Weighted clusters for the spin-1/2 Heisenberg model on the stacked triangular lattice, J = (1, 1)

Spins 1/2 sit on the infinite stacked triangular lattice (identical layers directly above each other). Its 3D cell has one site (A), and A(1,0,0) is A shifted by (1,0,0) cells. Each cell's four bonds form two symmetry classes:
class 1, J₁ = 1: A–A(1,0,0), A–A(0,1,0), A–A(1,−1,0) (in a layer, making sheets)
class 2, J₂ = 1: A–A(0,0,1) (between layers, making chains)
H = Σ J Sᵢ·Sⱼ counts each bond once, with ħ = 1. Bound the ground-state energy per site, e.

Bounds are rounded outwards (lower ones down, upper ones up). Unless stated otherwise, gaps and percentages come from the printed numbers.

Let c₁, c₂ be the means of ⟨S·S⟩ over each class. Then e = 3c₁ + c₂. Adding angular momenta shows 6c₁ + 2c₂ ≥ −5/2 on an eight-arm star. Multiplying by 0.5 gives e ≥ −1.2500.

Any state bounds e from above. These repeat a unit along the given cell vectors, perhaps with commuting or disjoint gates on top, so that interval arithmetic can evaluate them on the infinite lattice.
optimized unit | repeated by | e ≤
six unentangled spins | (2,−1,0) (1,1,0) (0,0,2) | −0.625 + 10⁻⁶
six spins with 24 commuting gates exp(−iθSᶻSᶻ), one a bond, in local axes | (2,−1,0) (1,1,0) (0,0,2) | −0.7573
one 6-site cluster | (2,−1,0) (1,1,0) (0,0,2) | −0.6871
one 6-site cluster joined by two 3-site gates | (2,−1,0) (1,1,0) (0,0,2) | −0.7224

For Anderson's cluster bound, spread one cell's total couplings, 3 for c₁ and 1 for c₂, over the matching terms in a cluster, to make an operator W. Averaged over its symmetry copies, ⟨W⟩ = e in the ground state, so e ≥ λ for its lowest eigenvalue λ. The weights can be tuned, and other terms added with weights that cancel over equivalent places, since neither changes that average. These are six of 44 clusters tried with tuned weights, each the best trade-off of bound and simplicity in its size range, except IV, picked as a weaker contrast:
I, a class-2 bond with three of its 14 neighbours: A, A(0,0,1), A(−1,0,0), A(0,−1,0), A(−1,1,0)
II, A with seven of its eight neighbours: A, A(−1,0,0), A(0,−1,0), A(−1,1,0), A(0,1,0), A(1,−1,0), A(0,0,1), A(0,0,−1)
III, A with its eight neighbours and two further sites: A, A(−1,0,0), A(0,−1,0), A(−1,1,0), A(1,0,0), A(0,1,0), A(1,−1,0), A(0,0,1), A(0,0,−1), A(−1,0,1), A(−1,0,−1)
IV, a class-1 triangle with nine of its 15 neighbours: A, A(1,0,0), A(0,1,0), A(1,1,0), A(1,−1,0), A(−1,1,0), A(0,0,1), A(0,0,−1), A(1,0,1), A(1,0,−1), A(0,1,1), A(0,1,−1)
V, A with its eight neighbours and four further sites: A, A(−1,0,0), A(0,−1,0), A(−1,1,0), A(1,0,0), A(0,1,0), A(1,−1,0), A(0,0,1), A(0,0,−1), A(0,−1,1), A(0,−1,−1), A(−1,1,1), A(−1,1,−1)
VI, A with its eight neighbours and seven further sites: A, A(−1,0,0), A(0,−1,0), A(−1,1,0), A(1,0,0), A(0,1,0), A(1,−1,0), A(0,0,1), A(0,0,−1), A(−1,0,1), A(−1,0,−1), A(0,−1,1), A(0,−1,−1), A(−1,1,1), A(−1,1,−1), A(−2,0,0)

The table has certified lower bounds on e, with the number of free weights in brackets. The gap is from a row's best bound to the best trial state's energy, relative to that energy's magnitude, 0.7573.
cluster | sites | bonds by class | equal weights | tuned weights | added pair terms | added four-site terms | gap | seconds
I | 5 | 5+1 | −1.4359 | −1.1495 (2) | −1.1482 (3) | −1.1162 (4) | 47% | <0.1
II | 8 | 9+2 | −1.2070 | −0.9440 (4) | −0.9430 (8) | −0.9174 (49) | 21% | 0.4
III | 11 | 14+4 | −1.1929 | −0.9052 (8) | −0.8925 (18) | −0.8875 (160)* | 17% | 41
IV | 12 | 15+6 | −0.9862 | −0.9468 (2) | −0.9468 (3) | −0.9445 (25) | 25% | 1
V | 13 | 16+6 | −1.1510 | −0.8992 (8) | −0.8834 (21) | not run | 17% | 2
VI | 16 | 23+8 | −1.0952 | −0.8967 (12) | −0.8800 (37) | not run | 16% | 65
A * marks a search that stopped early. On VI, tuned weights close 59% of the gap from −1.0952 and added pair terms 4.9%. The 11 sites of III beat the 12 of IV by 0.057.

Number the sites of V from 1 to 13. Each row's terms share its weight evenly.
for | terms | equal weight | mean in a ground state of that W | tuned weight
c₁ | 1–2 | 0.1875 | −0.159 | 0.38
c₁ | 1–3, 1–4 | 0.375 | −0.089 | 0.82
c₁ | 1–5 | 0.1875 | 0.115 | 0.35
c₁ | 1–6, 1–7 | 0.375 | −0.346 | 0.73
c₁ | 2–3, 2–4 | 0.375 | −0.343 | 0.27
c₁ | 3–7, 4–6 | 0.375 | −0.133 | 0.26
c₁ | 5–6, 5–7 | 0.375 | −0.459 | 0.2
c₁ | 8–10, 8–12, 9–11, 9–13 | 0.75 | −0.462 | −0.01
c₂ | 1–8, 1–9 | 1/3 | −0.187 | 0.82
c₂ | 3–10, 3–11, 4–12, 4–13 | 2/3 | −0.330 | 0.18
Equal weights let c₁ be −0.462 on 8–10 but 0.115 on the equivalent 1–5. Tuning gives these two terms the weights −0.0025 and 0.35, and both means become −0.178 in a mixture of the tuned W's lowest states. For total Sᶻ = 1/2, 3/2, 5/2, 7/2, 9/2, W's lowest levels are −0.8995, −0.8995, −0.8989, −0.8865, −0.8370, and no other sector goes below the least of them. With these rounded weights, interval Cholesky factorization proves W ≥ −0.8996, so e ≥ −0.8996. The table's −0.8992 comes from a separate certificate, with the weights tuned to seven decimals.

That optimum still tells apart operators that the lattice makes equivalent. Added terms equalize the sets (a), (b) and (c) in turn, each the best of up to four tried, using eleven of the 13 further free weights.
set | added terms | mean just before its turn | weight
(a) | S·S on 1–10, 1–11, 1–12, 1–13 | 0.137 | −0.315
(a) | S·S on 2–8, 2–9 | 0.133 | 0.042
(a) | S·S on 2–10, 2–11, 2–12, 2–13 | 0.072 | −0.171
(a) | S·S on 3–8, 3–9, 4–8, 4–9 | 0.129 | 0.238
(a) | S·S on 5–8, 5–9 | 0.137 | 0.153
(a) | S·S on 6–8, 6–9, 7–8, 7–9 | 0.135 | 0.247
(a) | S·S on 6–12, 6–13, 7–10, 7–11 | 0.072 | −0.194
(b) | S·S on 2–6, 2–7 | 0.236 | 0.127
(b) | S·S on 3–4 | 0.214 | −0.017
(b) | S·S on 3–5, 4–5 | 0.232 | −0.187
(b) | S·S on 6–7 | 0.230 | −0.005
(b) | S·S on 10–12, 11–13 | 0.239 | 0.082
(c) | S·S on 3–12, 3–13, 4–10, 4–11 | −0.267 | 0.086
(c) | S·S on 5–10, 5–11, 5–12, 5–13 | −0.290 | −0.086
The ten earlier weights are now 0.451, 0.794, 0.349, 0.848, 0.2, 0.19, 0.114, 0.054, 0.826, 0.174. With this rounding, W ≥ −0.8836, so e ≥ −0.8836, a gain of 0.016. With unrounded weights, the three steps bring 78%, 16% and 6% of the gain. The table's −0.8834 comes from a separate certificate, with all 21 free weights tuned to seven decimals.

The best lower bound is the table's entry for VI with added pair terms, whose certificate isn't printed. So −0.8800 ≤ e ≤ −0.7573, which is 0.1323 to 0.2550 below the unentangled state's −0.625. Diagonalizing 16 sites with periods (2,−2,−1) (1,2,−1) (1,0,2) gives an uncertified −0.7401, which the upper bound rules out for the infinite lattice.
uncertified mean | optimum of cluster VI | best trial state | difference × coefficient in e
c₁ | −0.1742 | −0.1482 | 0.0780
c₂ | −0.3574 | −0.3128 | 0.0446
The last column adds up to 0.1226, which differs from cluster VI's gap of 0.1227 owing to rounding.

Retuning cluster V, without added terms, at other values of J₂ gives these bounds, beside its uncertified means:
J₂ | e ≥ | c₁ | c₂
0.25 | −0.6738 | −0.21 | −0.21
0.5 | −0.7361 | −0.20 | −0.28
0.75 | −0.8123 | −0.19 | −0.33
1.25 | −0.9944 | −0.17 | −0.39
1.5 | −1.0954 | −0.16 | −0.41
2 | −1.3093 | −0.14 | −0.44
Used as a trial state at another J₂, the original ground state has energy e + (c₂)(J₂ − 1), which can't be below that row's bound. Since e ≤ −0.7573, J₂ = 2 gives c₂ ≥ (−1.3093 + 0.7573)/1 ≥ −0.552 and J₂ = 0.25 gives c₂ ≤ (−0.6738 + 0.7573)/(−0.75) ≤ −0.111.